A particle in a polyiamond of 43 triangles

·· ·· ·· ·· ·· ·· ·· ▲A ▼B ▲C ·· ▲D ··
·· ·· ·· ·· ▲E ▼F ▲G ▼H ▲I ▼J ▲K ▼L ··
·· ▲M ·· ▲N ▼O ▲P ▼Q ▲R ▼S ▲T ▼U ▲V ··
▲W ▼X ▲Y ▼Z ▲a ▼b ▲c ▼d ▲e ▼f ▲g ▼h ▲i
▼j ·· ▼k ▲l ▼m ·· ·· ·· ▼n ▲o ▼p ·· ··
·· ·· ·· ▼q ·· ·· ·· ·· ·· ·· ·· ·· ··

These equilateral triangles of side 1 are joined along their common edges. Bound the lowest eigenvalue λ₁ of the continuum −∇² with hard walls. Where is the particle?

Bounds are rounded outwards (lower ones down, upper ones up), and the tabulated levels μ are rounded down. Gaps come from the printed bounds.

The area is 43√3/4, so Faber–Krahn gives λ₁ ≥ 0.9757. Along the three lattice directions, chord lengths ℓ are at most (6, 5, 4) in Q; (7, 4, 4) in d, e and f; (6, 4, 4) in G and H. Each chord costs at least π²/ℓ², |∇ψ|² is 2/3 of the three squared derivatives' sum, and no triangle, listed or not, has a smaller Σ1/ℓ² than the first, so λ₁ ≥ (2π²/3)(1/36 + 1/25 + 1/16) ≥ 0.8571.

Crouzeix–Raviart functions are linear on each triangle and match only at edge midpoints. Their lowest level μ obeys μu = 16u − 4s, where s sums u over the other edges of an edge's two triangles. By Collatz–Wielandt, the largest s/u for any positive u on the 52 inner edges bounds μ from below:

edge | u | s | s/u ≤
AB | 16 | 42 + 15 = 57 | 3.563
AH | 42 | 16 + 64 + 73 = 153 | 3.643
BC | 15 | 16 + 38 = 54 | 3.600
CJ | 38 | 15 + 70 + 54 = 139 | 3.658
DL | 9 | 33 | 3.667
EF | 19 | 26 + 43 = 69 | 3.632
EO | 26 | 19 + 26 + 49 = 94 | 3.616
FG | 43 | 19 + 64 + 74 = 157 | 3.652
GH | 64 | 42 + 43 + 74 + 73 = 232 | 3.625
GQ | 74 | 43 + 64 + 73 + 90 = 270 | 3.649
HI | 73 | 42 + 64 + 70 + 92 = 268 | 3.672
IJ | 70 | 38 + 73 + 92 + 54 = 257 | 3.672
IS | 92 | 73 + 70 + 99 + 95 = 337 | 3.664
JK | 54 | 38 + 70 + 33 + 56 = 197 | 3.649
KL | 33 | 9 + 54 + 56 = 119 | 3.607
KU | 56 | 54 + 33 + 75 + 43 = 205 | 3.661
MX | 5 | 5 + 11 = 16 | 3.200
NO | 26 | 26 + 20 + 49 = 95 | 3.654
NZ | 20 | 26 + 19 + 27 = 72 | 3.600
OP | 49 | 26 + 26 + 73 + 55 = 180 | 3.674
PQ | 73 | 74 + 49 + 55 + 90 = 268 | 3.672
Pb | 55 | 49 + 73 + 39 + 40 = 201 | 3.655
QR | 90 | 74 + 73 + 99 + 84 = 330 | 3.667
RS | 99 | 92 + 90 + 84 + 95 = 361 | 3.647
Rd | 84 | 90 + 99 + 52 + 67 = 308 | 3.667
ST | 95 | 92 + 99 + 75 + 81 = 347 | 3.653
TU | 75 | 56 + 95 + 81 + 43 = 275 | 3.667
Tf | 81 | 95 + 75 + 68 + 59 = 297 | 3.667
UV | 43 | 56 + 75 + 27 = 158 | 3.675
Vh | 27 | 43 + 37 + 18 = 98 | 3.630
WX | 5 | 5 + 2 + 11 = 18 | 3.600
Wj | 2 | 5 | 2.500
XY | 11 | 5 + 5 + 19 + 11 = 40 | 3.637
YZ | 19 | 20 + 11 + 11 + 27 = 69 | 3.632
Yk | 11 | 11 + 19 + 7 = 37 | 3.364
Za | 27 | 20 + 19 + 39 + 21 = 99 | 3.667
ab | 39 | 55 + 27 + 21 + 40 = 143 | 3.667
am | 21 | 27 + 39 + 9 = 75 | 3.572
bc | 40 | 55 + 39 + 52 = 146 | 3.650
cd | 52 | 84 + 40 + 67 = 191 | 3.674
de | 67 | 84 + 52 + 68 + 41 = 245 | 3.657
ef | 68 | 81 + 67 + 41 + 59 = 248 | 3.648
en | 41 | 67 + 68 + 15 = 150 | 3.659
fg | 59 | 81 + 68 + 37 + 30 = 216 | 3.662
gh | 37 | 27 + 59 + 30 + 18 = 134 | 3.622
gp | 30 | 59 + 37 + 13 = 109 | 3.634
hi | 18 | 27 + 37 = 64 | 3.556
kl | 7 | 11 + 9 + 5 = 25 | 3.572
lm | 9 | 21 + 7 + 5 = 33 | 3.667
lq | 5 | 7 + 9 = 16 | 3.200
no | 15 | 41 + 13 = 54 | 3.600
op | 13 | 30 + 15 = 45 | 3.462

So μ ≥ 16 − 4×158/43 = 56/43, from UV. Liu's bound 1/λ₁ ≤ 1/μ + (0.1893h)² allows for what such functions miss on triangles of side h. With h = 1 it gives λ₁ ≥ 1.244. From above, take a continuous piecewise linear ψ with these values on the lattice with h = 1/2, where dots lie on the wall:

                                 ·   ·   ·       ·
                               ·   3   3   ·   ·   ·
                     ·   ·   ·   6   8   6   ·   1   ·
                   ·   4   7  10  13  12   8   3   ·
         ·       ·   5   9  13  16  17  14   8   ·
       ·   ·   ·   4   9  13  16  18  17  13   7   ·
     ·   0   ·   3   7  10  13  15  16  14  10   4   ·
   ·   0   1   2   4   6   7   8  11  12  10   6   2   ·
 ·   0   ·   1   2   2   ·   ·   ·   6   7   5   ·   ·   ·
   ·   ·   ·   1   1   ·           ·   3   3   ·
     ·       ·   0   ·               ·   ·   ·
               ·   ·
                 ·

With Σψ² = 4973 and Σψψ′ = 13443 over neighbouring pairs, λ₁ ≤ 32(14919 − 13443)/(14919 + 13443) ≤ 1.666. On finer meshes, the same two methods give:

h | edges | μ | lower | upper | gap/upper | time
1/2 | 233 | 1.4919 | 1.472 | 1.654 | 11% | 10 ms
1/4 | 982 | 1.5343 | 1.529 | 1.589 | 3.8% | 20 ms
1/8 | 4028 | 1.5495 | 1.548 | 1.569 | 1.3% | 50 ms
1/16 | 16312 | 1.5550 | 1.5546 | 1.5618 | 0.46% | 0.8 s (also bounding λ₂ to λ₅)

Given λ₂ ≥ 2.97 from the last mesh, Lehmann–Goerisch with 3781 quartic functions narrows this to 1.558187 ≤ λ₁ ≤ 1.558215.

From the largest down, the probabilities in the best trial state, and in brackets those of the Crouzeix–Raviart eigenvector at h = 1 (both uncertified), are S 11.6% (10.8%), R 10.8% (9.9%), T 8.7% (8.4%), Q 8.1% (7.5%), I 7.8% (7.4%), f 5.9% (5.8%), d 5.6% (5.7%), P 4.6% (4.2%), G 4.4% (4.4%), H 4.2% (4.4%), e 3.9% (4.2%), U 3.8% (4.2%) and the other 31 together 20.6% (23.1%).